Gap of a frustration-free condensate with 3 modes

N bosons with annihilators a, b, c have the Hamiltonian H/N, where H = 2B₁†B₁ + B₂†B₂ + 2B₃†B₃ + B₄†B₄ + B₅†B₅ and
B₁ = a² − c²
B₂ = ab − 2ac
B₃ = 2ab − b²
B₄ = ac − c²
B₅ = b² − 4c²
Bound the least nonzero level Δ as N → ∞.

All bounds are rounded outwards (lower ones down, upper ones up). The percentage width comes from the printed bounds.

H is a sum of positive terms hᵢⱼ, one for each pair of particles. On monomials in the creation operators it acts by differentiation, and is an integer matrix. Two particles: H = [[4,0,0,0,−4], [0,9,−2,−8,0], [0,−2,5,0,−2], [0,−4,0,6,−8], [−4,0,−1,−8,38]] on a²,ab,ac,b²,c²; and H = 0 on any other pair. So a pair term has norm at most 40.42.

Upper bounds. A condensate φ on which every B vanishes has zero energy. Move one boson to an eigenvector of the weighted sum of ∇B∇Bᵀ/|φ|². That state is an eigenstate of H/N up to an error of order 1/√N, so each nonzero eigenvalue x is at least Δ. For example, by amplitudes a:b:c,
1:2:1 has [[41,−16,−9], [−16,25,−34], [−9,−34,77]]/6, x(6x² − 143x + 769) = 0, so Δ ≤ 8.1965.

Lower bounds. H² sums products of pair terms that coincide (≥ 0), share one particle (T) or are disjoint (R ≥ 0). If T + tR ≥ κH for n particles and some fixed t, averaging over the n-subsets of N particles gives T + tR(n − 3)/(N − 3) ≥ κH(N − 2)/(n − 2). For large N the left side is at most H², so Δ ≥ κ/(n − 2). For n = 3, κ is the least generalized eigenvalue away from the zero mode. On the class of connected states on which H acts:
a³,a²b,a²c,ab²,abc,ac²,b³,b²c,bc²,c³: H = [[12,0,0,0,0,−4,0,0,0,0], [0,22,−4,−8,0,0,0,0,−4,0], [0,−4,14,0,0,−2,0,0,0,−12], [0,−8,0,24,−2,−8,−24,0,0,0], [0,0,0,−4,14,−4,0,−8,−2,0], [−12,0,−2,−8,−2,48,0,0,0,−6], [0,0,0,−8,0,0,18,0,−8,0], [0,0,0,0,−4,0,0,6,0,−24], [0,−4,0,0,−1,0,−24,0,38,0], [0,0,−4,0,0,−2,0,−8,0,114]], T = [[96,0,0,0,8,−72,0,0,0,24], [0,314,−88,−248,16,4,192,0,−72,48], [0,−88,170,16,4,−22,0,64,16,−1020], [0,−248,16,538,−32,−216,−648,16,160,48], [48,32,8,−64,98,−160,48,−40,−18,12], [−216,4,−22,−216,−80,852,192,32,4,−690], [0,64,0,−216,8,64,312,0,−96,0], [0,0,64,16,−20,32,0,128,8,−1824], [0,−72,16,160,−9,4,−288,8,128,0], [24,16,−340,16,2,−230,0,−608,0,8670]], κ = −6.361
That proves nothing.

Lower bounds on Δ as n grows. Knabe's version uses only the n-particle gap ε and the pair term's norm, and the other columns are κ/(n − 2):
n | largest matrix | gap ε of H ≥ | Knabe (ε − 40.42)/(n − 2) | t = 0 | t = 1 | t = 100 | seconds
3 | 10 | 2.323 | none | fails (≈ −6.4) | fails (≈ −6.4) | fails (≈ −6.4) | 0.01
4 | 15 | 5.046 | none | fails (≈ −3.0) | fails (≈ −1.2) | 7.02 | 0.02
5 | 21 | 8.561 | none | fails (≈ −1.4) | 0.504 | 8.143 | 0.02
7 | 36 | 18.22 | none | fails (≈ −0.070) | 2.31 | 8.177 | 0.02
10 | 66 | 39.51 | none | 0.621 | 4.16 | 8.1869 | 0.04
15 | 136 | 93.17 | 4.05 | 1.07 | 6.72 | 8.1910 | 0.08
25 | 351 | 194.8 | 6.71 | 1.40 | 7.97 | 8.1935 | 0.6

So 8.1935 ≤ Δ ≤ 8.1965, a width of 0.037% of the upper bound. A worst state (uncertified) at n = 25, t = 100 has mean composition 19:65:16%, against 17:67:17% (100% in all before rounding) for the best condensate above.